Lower bounds from spin-reflection positivity for a complete bipartite graph of 2 and 5 sites in the Hubbard model

The seven sites have one orbital each, and the 10 bonds are 2–3, 1–3, 1–4, 1–5, 1–6, 1–7, 2–4, 2–5, 2–6 and 2–7. The Hamiltonian is H = −t Σ hᵢⱼ + U Σ nᵢ↑nᵢ↓, where hᵢⱼ = Σσ (c†ᵢσ cⱼσ + h.c.) hops along a bond. Here t = 1 and U = 8, so energies are in units of t.

E(M) is the lowest energy of this finite lattice model with seven electrons and Sᶻ = M, that is, with total spin at least M. We certify these energies and the spin gap.

Bounds are rounded outwards (lower ones down, upper ones up), unless marked ≈. Differences and percentages come from the printed numbers.

Sites 3, 4, 5, 6 and 7 form one sublattice, against two in the other, and we start from half the difference, M = 3/2. Exchange particles and holes for the down spins, with a sign on one sublattice. A state becomes a 21×21 matrix W, indexed by the occupations a of five up electrons and b of five down holes. H acts as L(W) = TW + WT + D∘W, where T is the spinless hopping, ∘ multiplies entries, and D(a, b) = 40 − 8a·b. The cross term is minus a Gram matrix.

Replacing a Hermitian W by |W| can't raise that term and changes no other, so some lowest state has W₀ ⪰ 0 (Lieb). If W ≻ 0 and L(W) ⪰ eW, then E(3/2) tr(W₀W) = tr(W₀L(W)) ≥ e tr(W₀W). This matrix form of Barta's bound needs only 21×21 factorizations for 441 amplitudes. The one-electron levels are ±3.162 and 0 (five times). W = 1 has L(W) = 2T, so the lowest five give e ≈ 2×(−3.162) = −6.324. The best determinant found gives −2.27122 and a converged Lanczos vector −2.54363. Errors below are measured from the latter, as shares of the correlation energy between the two, 0.27241.

The matrix exp(−βT) is a projected spin-density-wave state, and multiplying its entries by exp(−gD), a Gutzwiller factor, keeps it positive. With tr W² = 1 and δ = 10⁻⁷ added to the diagonal, the largest e and the Rayleigh quotient bracket E(3/2) (a dash is below −100):

β | g = 0 | g = 0.05 | g = 0.1 | g = 0.2 | g = 0.3
0.1 | [−4.3, −1.4] | [−4.9, −1.0] | [−5.4, −0.7] | [−5.9, −0.3] | [−6.2, −0.1]
0.2 | [−3.6, −2.13] | [−3.9, −1.80] | [−4.6, −1.3] | [−5.5, −0.6] | [−6.0, −0.3]
0.3 | [−10.6, −2.16] | [−3.27, −2.17] | [−4.1, −1.80] | [−5.3, −0.9] | [−5.9, −0.4]
0.5 | [−47, −1.4] | [−7.0, −2.22] | [−3.37, −2.22] | [−5.0, −1.3] | [−5.8, −0.6]
1 | [–, −0.1] | [−14, −1.61] | [−4.7, −2.23] | [−5.0, −1.78] | [−5.9, −0.9]
2 | [–, 0.3] | [−16, −1.3] | [−6.5, −2.13] | [−5.0, −1.85] | [−6.0, −1.0]

The best lower bound here, at β = 0.3 and g = 0.05, errs by 267%, and the best upper bound, at β = 1 and g = 0.1, by 115%. Lanczos vectors grown from W = 1 needn't be positive, so δ is tuned for their lower bounds.

steps | least eigenvalue of W | δ | E(3/2) ≥ | error | E(3/2) ≤ | error
4 | 0.09 | 0.03 | −3.15 | 223% | −2.291 | 93%

After 8 Lanczos steps, W's eigenvalues begin 0.855, 0.196, 0.196, 0.196 and 0.196. With δ = 10⁻⁷ it proves −2.54365 ≤ E(3/2) ≤ −2.54363, in <0.01 s. Other sectors go the same way.

M | size of W | free electrons | E(M) ≥ | E(M) ≤ | E(M) − E(M − 1)
1/2 | 35 | −6.324 | −2.5437 | −2.5436 | –
3/2 | 21 | −6.324 | −2.5437 | −2.5436 | [−0.0001, 0.0001]
5/2 | 7 | −6.324 | −1.9186 | −1.9185 | [0.6250, 0.6252]
7/2 | 1 | 0.000 | 0.0000 | 0.0000 | [1.9185, 1.9186]

So E(3/2) belongs to a quartet, no state lies more than 0.0001 below it, and the lowest state of higher spin is 0.6250 to 0.6252 above it, against 0.000 for free electrons.